A particle in a polyiamond of 22 triangles

·· ·· ·· ·· ·· ▲A ·· ▲B
▲C ·· ▲D ▼E ▲F ▼G ▲H ▼I
▼J ▲K ▼L ▲M ▼N ▲O ▼P ▲Q
·· ▼R ▲S ▼T ▲U ▼V ·· ··

These equilateral triangles of side 1 are joined along their common edges. Bound the lowest eigenvalue λ₁ of the continuum −∇² with hard walls. How fast do the bounds converge?

Bounds are rounded outwards (lower ones down, upper ones up), and the tabulated levels μ are rounded down. Gaps and errors come from the printed numbers.

The area is 11√3/2, so Faber–Krahn gives λ₁ ≥ 1.907. Along the three lattice directions, chord lengths ℓ are at most (4, 4, 3) in M, N, O and P; (4, 3, 3) in F, G, H, K, L, S, T, U and V; (3, 3, 3) in D, E and R. Each chord costs at least π²/ℓ², |∇ψ|² is 2/3 of the three squared derivatives' sum, and no triangle, listed or not, has a smaller Σ1/ℓ² than the first, so λ₁ ≥ (2π²/3)(1/16 + 1/16 + 1/9) ≥ 1.553.

Crouzeix–Raviart functions are linear on each triangle and match only at edge midpoints. Their lowest level μ obeys μu = 16u − 4s, where s sums u over the other edges of an edge's two triangles. By Collatz–Wielandt, the largest s/u for any positive u on the 25 inner edges bounds μ from below:

edge | u | s | s/u ≤
AG | 27 | 50 + 43 = 93 | 3.445
BI | 9 | 28 | 3.112
CJ | 6 | 19 | 3.167
DE | 21 | 33 + 39 = 72 | 3.429
DL | 33 | 21 + 37 + 55 = 113 | 3.425
EF | 39 | 21 + 50 + 64 = 135 | 3.462
FG | 50 | 27 + 39 + 64 + 43 = 173 | 3.460
FN | 64 | 39 + 50 + 68 + 64 = 221 | 3.454
GH | 43 | 27 + 50 + 28 + 43 = 148 | 3.442
HI | 28 | 9 + 43 + 43 = 95 | 3.393
HP | 43 | 43 + 28 + 50 + 27 = 148 | 3.442
JK | 19 | 6 + 37 + 21 = 64 | 3.369
KL | 37 | 33 + 19 + 21 + 55 = 128 | 3.460
KR | 21 | 19 + 37 + 15 = 71 | 3.381
LM | 55 | 33 + 37 + 68 + 52 = 190 | 3.455
MN | 68 | 64 + 55 + 52 + 64 = 235 | 3.456
MT | 52 | 55 + 68 + 28 + 29 = 180 | 3.462
NO | 64 | 64 + 68 + 50 + 39 = 221 | 3.454
OP | 50 | 43 + 64 + 39 + 27 = 173 | 3.460
OV | 39 | 64 + 50 + 20 = 134 | 3.436
PQ | 27 | 43 + 50 = 93 | 3.445
RS | 15 | 21 + 28 = 49 | 3.267
ST | 28 | 52 + 15 + 29 = 96 | 3.429
TU | 29 | 52 + 28 + 20 = 100 | 3.449
UV | 20 | 39 + 29 = 68 | 3.400

So μ ≥ 16 − 4×45/13 = 28/13, from EF and MT. Liu's bound 1/λ₁ ≤ 1/μ + (0.1893h)² allows for what such functions miss on triangles of side h. With h = 1 it gives λ₁ ≥ 1.999. From above, take a continuous piecewise linear ψ with these values on the lattice with h = 1/2, where dots lie on the wall:

                         ·       ·
                       ·   ·   ·   ·
     ·       ·   ·   ·   4   ·   1   ·
   ·   ·   ·   7  10  11   8   3   ·
 ·   1   ·  10  16  18  14   8   ·
   ·   3  10  17  20  18  11   4   ·
     ·   6  13  17  16  10   ·   ·   ·
       ·   5   9  10   7   ·
         ·   ·   ·   ·   ·

With Σψ² = 3665 and Σψψ′ = 9243 over neighbouring pairs, λ₁ ≤ 32(10995 − 9243)/(10995 + 9243) ≤ 2.771. On finer meshes, the same two methods give:

h | edges | μ | lower | upper | gap/upper | time
1/2 | 116 | 2.4373 | 2.3852 | 2.7603 | 14% | 10 ms
1/4 | 496 | 2.51665 | 2.5025 | 2.6253 | 4.7% | 20 ms
1/8 | 2048 | 2.54525 | 2.54162 | 2.58353 | 1.6% | 40 ms
1/16 | 8320 | 2.55575 | 2.55483 | 2.56981 | 0.58% | 0.5 s (also bounding λ₂ to λ₅)

Given λ₂ ≥ 5.1 from the last mesh, Lehmann–Goerisch with 2249 quartic functions narrows this to 2.562212 ≤ λ₁ ≤ 2.562269.

Against λ₁ ≈ 2.56224, halving h divides the lower bound's error by 2.96, 2.90 and 2.78 in turn, and the upper bound's by 3.14, 2.96 and 2.81. The widest corners are 300°, where ψ grows as r^(3/5), so the factor should tend to 2^(6/5) = 2.30 rather than 4.